Bound states of a network with four attractive vertices and four leads

The wires are AB, BF, EF of length 1; CD, CE of length 2; AC of length 3. Half-infinite leads start at A, D, E and F. A continuous ψ has the energy ∫ψ′² + Σαψ(vertex)², with α = −3/2 at E; α = −1 at B and F; α = −1/2 at D; α = 0 at A and C. Count the levels λ = −κ² below the continuum, and bound them.

Bounds on λ and κ are rounded outwards (lower ones down, upper ones up), and for the supersolution κ coth κℓ is rounded down and κ/sinh κℓ up. Percentages and factors come from the printed bounds, and are rounded up.

For given vertex values, named after the vertices, the least energy is approached with ψ linear on the wires and nearly constant on the leads:

4A²/3 + B² + 4C²/3 + F² − 2AB − 2AC/3 − 2BF − CD − CE − 2EF
= (4/3)(A − 3B/4 − C/4)² + (1/4)(B − C − 4F)² − 3(F + C/3 + E/3)² + (1/3)(E − C/2)² + (5/4)(C − 2D/5)² − (1/5)D².

With two negative squares, there are exactly two negative levels.

Cutting every wire at its midpoint lowers all levels, and forcing ψ = 0 at a vertex's neighbours raises the lowest. Either way, each attractive vertex is left at the centre of a star, whose κ solves one equation.

vertex | cut star | pinned star
B | κ[2 tanh(κ/2)] = 1, κ ≤ 1.044 | unbound: Σ1/ℓ = 2 ≥ 1
D | κ[1 + tanh(κ)] = 1/2, κ ≤ 0.37 | unbound: Σ1/ℓ = 1/2 ≥ 1/2
E | κ[1 + tanh(κ/2) + tanh(κ)] = 3/2, κ ≤ 0.752 | unbound: Σ1/ℓ = 3/2 ≥ 3/2
F | κ[1 + 2 tanh(κ/2)] = 1, κ ≤ 0.624 | unbound: Σ1/ℓ = 2 ≥ 1

So λ₁ ≥ −1.09. No pinned star binds, though the network does.

For given vertex values, the least energy plus κ²∫ψ² is a quadratic form. Its matrix Q has the diagonal α + κ×(leads) + Σκ coth κℓ and the off-diagonals −κ/sinh κℓ. At κ = 0.65, (κ coth κℓ, κ/sinh κℓ) is (1.137, 0.933) for ℓ = 1; (0.754, 0.383) for ℓ = 2; (0.676, 0.189) for ℓ = 3. Rounded down and applied to (8, 20, 5, 3, 19, 19), Q gives

A: 2.463×8 − 0.933×20 − 0.189×5 = 0.099
B: 1.274×20 − 0.933×(8 + 19) = 0.289
C: 2.184×5 − 0.189×8 − 0.383×(3 + 19) = 0.982
D: 0.904×3 − 0.383×5 = 0.797
E: 1.041×19 − 0.383×5 − 0.933×19 = 0.137
F: 1.924×19 − 0.933×(20 + 19) = 0.169

Such a positive vector with no negative row (a supersolution) makes Q positive semidefinite, so λ₁ ≥ −0.4225. In general Q has one negative pivot for each level below −κ². Take the pivots from A to F.

At κ = 0.643 they are 2.45, 0.912, 2.15, 0.823, 0.952, 0.0054, and at 0.642 the negative one is F's −0.0011, so −0.4135 ≤ λ₁ ≤ −0.4121.
At κ = 0.157 they are 1.52, 0.365, 1.20, −0.028, 1.43, 0.0024, and at 0.156 the negative ones are D's −0.030 and F's −0.050, so −0.02465 ≤ λ₂ ≤ −0.02433.

Against those upper bounds, κ² of the deepest cut stars overstates the binding energies by at most a factor of 2.7 and a factor of 24, and the supersolution, with κ set just above the numerical ground state's, overstates the first by at most 2.6%.

With R the inverse of the zero-energy form's matrix, changing one α by −1/Rᵥᵥ makes that form singular, and a level passes through zero.

vertex | α | Rᵥᵥ | the count becomes
A | 0 | 3 | 3 for α < −1/3
B | −1 | 4 | 3 for α < −5/4
C | 0 | 0 | 2 for every α
D | −1/2 | −5 | 1 for α ≥ −3/10 ≈ −0.300
E | −3/2 | 3 | 3 for α < −11/6 ≈ −1.83
F | −1 | 0 | 2 for every α